Exactly solvable pieces for the mixed-spin (3/2, 1/2) Heisenberg model on the bond-decorated hyperhoneycomb lattice, J = (1, 1/2)

Spins 3/2 (A sites) and 1/2 (B and C sites) sit on the infinite hyperhoneycomb lattice with an extra site on every bond. Its 3D cell has ten sites (A1 to A4, B1, B2, C1 to C4), and C1(0,−1,0) is C1 shifted by (0,−1,0) cells. Each cell's twelve bonds form two symmetry classes:
class 1, J₁ = 1: A1–B1, A2–B2, A3–B1, A4–B2 (making three-site paths)
class 2, J₂ = 1/2: A1–C1, A1–C2, A2–C1(0,−1,0), A2–C2, A3–C3(0,0,1), A3–C4(−1,0,1), A4–C3, A4–C4 (making chains)
H = Σ J Sᵢ·Sⱼ counts each bond once, with ħ = 1. Bound the ground-state energy per site, e.

Decimal bounds are rounded outwards (lower ones down, upper ones up). Gaps and percentages come from the printed numbers.

Let cₖ be the mean of ⟨S·S⟩ over class k. The classes have 2/5 and 4/5 bonds per site, so e = (2/5)c₁ + (2/5)c₂. An operator inequality on a small piece, averaged over its symmetry copies, constrains c₁ and c₂ in any state. Minimizing e under such constraints gives a lower bound. A piece's sites are numbered as listed, and a sum of spins shares its letter with its quantum number.

Single bonds allow −5/4 ≤ c₁, c₂ ≤ 3/4 for spins 1/2 and 3/2, so e ≥ −1, with the optimum c = (−5/4, −5/4).

Stars.
(a) On the two-arm star {C1, A1, A2(0,1,0)}, K = S₂+S₃ and T = S₁+K give S₁·K = (1/2)T(T+1) − (1/2)K(K+1) − 3/8, with minimum −2 at (K, T) = (3, 5/2) (next −3/2 at (2, 3/2), then −1 at (1, 1/2)). Its two bonds of class 2 give 2c₂ ≥ −2, which the last optimum's −5/2 violates.
(b) The two-arm star {B1, A1, A3} has the levels of (a). Its two bonds of class 1 give 2c₁ ≥ −2, which the last optimum's −5/2 violates.
By (a) and (b), e = (1/5)(2c₂) + (1/5)(2c₁) ≥ −2/5 − 2/5 = −4/5, now at c = (−1, −1).

Trial states give upper bounds.
Put B1, B2, C1, C2, C3 and C4 down and A1, A2, A3 and A4 up in every cell. Then 4 of 4 and 8 of 8 bonds are antiparallel, so c = (−3/4, −3/4) and e ≤ −3/5 = −0.6.
On each antiparallel bond, with i up and j down, now apply exp(−2iθ SˣᵢSʸⱼ), and write s = sin θ, u = cos θ. These gates commute, and a partner of spin S shortens a site's mean spin by u^(2S). Summing 2S over a site's partners gives m = 3 (A1, A2, A3, A4) and 6 (B1, B2, C1, C2, C3, C4). With g = uᵐ⁻¹, a gated bond's ⟨S·S⟩ is multiplied by gᵢgⱼ + s(gᵢ + gⱼ):
  c₁ = −(3/4)u⁷ − (3/4)su² − (3/4)su⁵
  c₂ = −(3/4)u⁷ − (3/4)su² − (3/4)su⁵
At s = 0.24, c ≈ (−0.9342, −0.9342) and e ≤ −0.7473.

Each row keeps the pieces above it, except in the last column. Gaps run from the exact fractions above to the −0.7473 of the gated state, relative to its magnitude.
pieces added | inequalities kept for these pieces (the strongest for each left side) | e ≥ | gap | e ≥ from these and single bonds
single bonds | 4 | −1.0000 | 34% | −1.0000
stars | 4 | −0.8000 | 7.1% | −0.8000
Of the inequalities kept in all rows together, two aren't printed above, as no bound in the table needs them.

So −0.8000 ≤ e ≤ −0.7473. The gated state leaves slack 0.1316 in (a) and 0.1316 in (b). Multiplied by 1/5 and 1/5, that is 50% and 50% of the gap of 0.0527. With e ≤ −0.7473, the inequalities above force −1.000 ≤ c₁ ≤ −0.868; −1.000 ≤ c₂ ≤ −0.868. Separable pairs have c₁ ≥ −3/4 and c₂ ≥ −3/4, so there are entangled bonds in classes 1 and 2.